Weighted clusters for the transverse-field Ising antiferromagnet on a four-coordinated trigonal net, J = (1, 1), h = 1.5

Spins 1/2 with Pauli matrices X, Y, Z sit on an infinite four-coordinated trigonal net. Its 3D cell has three sites (A1 to A3), and A2(1,0,0) is A2 shifted by (1,0,0) cells. Each cell's six bonds form two symmetry classes:
class 1, J₁ = 1: A1–A2, A1–A3, A2–A3 (making triangles)
class 2, J₂ = 1: A1–A2(1,0,0), A1–A3(0,−1,0), A2–A3(0,0,−1) (making chains)
H = Σ J ZᵢZⱼ − h Σ Xᵢ counts each bond once, with h = 1.5. Bound the ground-state energy per site, e.

Bounds are rounded outwards (lower ones down, upper ones up). Unless stated otherwise, gaps and percentages come from the printed numbers.

Let z₁, z₂ be the means of ⟨ZZ⟩ over each class and x that of ⟨X⟩ over the sites. Then e = z₁ + z₂ − 1.5 x. A site's X term anticommutes with its half of its bonds, of norm 2. Their squares add, so e ≥ −√(1.5² + 2²) ≥ −2.5000.

Any state bounds e from above. These repeat a unit along the given cell vectors, perhaps with commuting or disjoint gates on top, so that interval arithmetic can evaluate them on the infinite lattice.
optimized unit | repeated by | e ≤
six unentangled spins | (1,0,0) (0,1,0) (0,0,2) | −1.7800
six spins with 12 commuting gates exp(−iθSᶻSᶻ), one a bond, in local axes | (1,0,0) (0,1,0) (0,0,2) | −1.8109
two 12-site clusters | (2,0,0) (0,2,0) (0,0,2) | −1.7997
one 12-site cluster joined by three 4-site gates | (1,0,1) (1,0,−1) (0,2,0) | −1.8145

For Anderson's cluster bound, spread one cell's total couplings, 3 for z₁, 3 for z₂ and −4.5 for x, over the matching terms in a cluster, to make an operator W. Averaged over its symmetry copies, ⟨W⟩ = 3e in the ground state, so e ≥ λ/3 for its lowest eigenvalue λ. The weights can be tuned, and other terms added with weights that cancel over equivalent places, since neither changes that average. These are five of 38 clusters tried with tuned weights, each the best trade-off of bound and simplicity in its size range, except IV, picked as a weaker contrast:
I, A1 with its four neighbours: A1, A2, A3, A2(1,0,0), A3(0,−1,0)
II, a class-2 bond with its six neighbours: A1, A2(1,0,0), A3, A3(1,0,0), A2, A1(1,0,0), A3(0,−1,0), A3(1,0,−1)
III, A1 with its four neighbours and six further sites: A1, A2, A3, A2(1,0,0), A3(0,−1,0), A2(0,−1,0), A3(1,0,0), A1(1,0,0), A1(0,−1,0), A2(0,−1,1), A3(1,0,−1)
IV, a class-1 bond with its five neighbours and four further sites: A1, A2, A3, A3(0,−1,0), A3(0,0,−1), A1(−1,0,0), A2(1,0,0), A1(0,0,−1), A2(0,−1,0), A1(0,−1,0), A2(0,0,−1)
V, A1 with its four neighbours and eight further sites: A1, A2, A3, A2(1,0,0), A3(0,−1,0), A2(0,−1,0), A3(1,0,0), A1(1,0,0), A1(0,−1,0), A1(−1,0,0), A1(0,1,0), A2(0,−1,1), A3(1,0,−1)

The table has certified lower bounds on e, with the number of free weights in brackets. The gap is from a row's best bound to the best trial state's energy, relative to that energy's magnitude, 1.8145.
cluster | sites | bonds by class | equal weights | tuned weights | added pair terms | added three-site terms | gap | seconds
I | 5 | 3+2 | −2.0790 | −1.9476 (3) | −1.9340 (5) | −1.9301 (7) | 6.4% | 0.2
II | 8 | 6+3 | −2.1089 | −1.9173 (6) | −1.8972 (18) | −1.8948 (52) | 4.4% | 2
III | 11 | 9+4 | −2.1318 | −1.9043 (10) | −1.8825 (44) | not run | 3.7% | 16
IV | 11 | 9+4 | −2.0990 | −1.9144 (10) | −1.8937 (47) | not run | 4.4% | 7
V | 13 | 9+6 | −2.0455 | −1.8986 (12) | −1.8779 (60) | not run | 3.5% | 62
On V, tuned weights close 64% of the gap from −2.0455 and added pair terms 9.0%.

Number the sites of III from 1 to 11. Each row's terms share its weight evenly.
for | terms | equal weight | mean in a ground state of that W | tuned weight
z₁ | 1–2, 1–3 | 2/3 | −0.336 | 1.02
z₁ | 2–3 | 1/3 | −0.116 | 0.35
z₁ | 4–7, 5–6 | 2/3 | −0.332 | 0.61
z₁ | 4–8, 5–9 | 2/3 | −0.332 | 0.61
z₁ | 6–9, 7–8 | 2/3 | −0.119 | 0.41
z₂ | 1–4, 1–5 | 1.5 | −0.901 | 2.17
z₂ | 4–11, 5–10 | 1.5 | −0.822 | 0.83
x | 1 | −9/22 | 0.295 | −1.7
x | 2, 3 | −9/11 | 0.898 | −0.13
x | 4, 5 | −9/11 | 0.318 | −2.2
x | 6, 7 | −9/11 | 0.899 | −0.06
x | 8, 9 | −9/11 | 0.899 | −0.06
x | 10, 11 | −9/11 | 0.537 | −0.35
Equal weights let x be 0.295 on site 1 but 0.899 on the equivalent site 6. Tuning gives these two terms the weights −1.7 and −0.030, and both means become 0.719 in a mixture of the tuned W's lowest states. With these rounded weights, interval Cholesky factorization proves W ≥ −5.7132, so e ≥ −1.9044. The table's −1.9043 comes from a separate certificate, with the weights tuned to seven decimals.

That optimum still tells apart operators that the lattice makes equivalent. Added terms equalize the sets (a), (b) and (c) in turn, each the best of up to four tried, using eight of the 34 further free weights.
set | added terms | mean just before its turn | weight
(a) | Y₁Y₂, Y₁Y₃ | 0.122 | −0.1
(a) | Y₂Y₃ | 0.555 | 0.098
(a) | Y₄Y₇, Y₅Y₆ | 0.116 | −0.051
(a) | Y₄Y₈, Y₅Y₉ | 0.117 | −0.054
(a) | Y₇Y₈, Y₆Y₉ | 0.556 | 0.107
(b) | Y₁Y₆, Y₁Y₇ | −0.016 | 0.065
(b) | Y₂Y₅, Y₃Y₄ | −0.037 | −0.008
(b) | Y₈Y₁₁, Y₉Y₁₀ | −0.100 | −0.057
(c) | Y₁Y₈, Y₁Y₉ | −0.017 | 0.066
(c) | Y₂Y₄, Y₃Y₅ | −0.037 | −0.009
(c) | Y₆Y₁₀, Y₇Y₁₁ | −0.109 | −0.057
The 13 earlier weights are now 0.969, 0.407, 0.58, 0.579, 0.465, 2.205, 0.795, −1.623, −0.272, −2.05, −0.14, −0.14, −0.275. With this rounding, W ≥ −5.6618, so e ≥ −1.8873, a gain of 0.0171. With unrounded weights, the three steps bring 90%, 5% and 5% of the gain. The table's −1.8825 comes from a separate certificate, with all 44 free weights tuned to seven decimals.

The best lower bound is the table's entry for V with added pair terms, whose certificate isn't printed. So −1.8779 ≤ e ≤ −1.8145, which is 0.0345 to 0.0979 below the unentangled state's −1.7800. Diagonalizing 12 sites with periods (1,0,1) (1,0,−1) (0,2,0) gives an uncertified −1.8267.
uncertified mean | optimum of cluster V | best trial state | difference × coefficient in e
z₁ | −0.2708 | −0.2586 | 0.0122
z₂ | −0.5547 | −0.5685 | −0.0138
x | 0.7015 | 0.6583 | 0.0648
The last column adds up to 0.0632, which differs from cluster V's gap of 0.0634 owing to rounding.

Retuning cluster III, without added terms, at other values of h gives these bounds, beside its uncertified means:
h | e ≥ | z₁ | z₂ | x
0 | −1.3334 | −0.33 | −1.00 | 0.00
0.5 | −1.3924 | −0.33 | −0.94 | 0.24
1 | −1.5872 | −0.32 | −0.74 | 0.53
2 | −2.2936 | −0.24 | −0.40 | 0.83
2.5 | −2.7259 | −0.20 | −0.30 | 0.89
3.5 | −3.6533 | −0.14 | −0.19 | 0.95
Used as a trial state at another h, the original ground state has energy e + (−x)(h − 1.5), which can't be below that row's bound. Since e ≤ −1.8145, h = 2.5 gives x ≤ (−2.7259 + 1.8145)/(−1) ≤ 0.912 and h = 1 gives x ≥ (−1.5872 + 1.8145)/0.5 ≥ 0.454.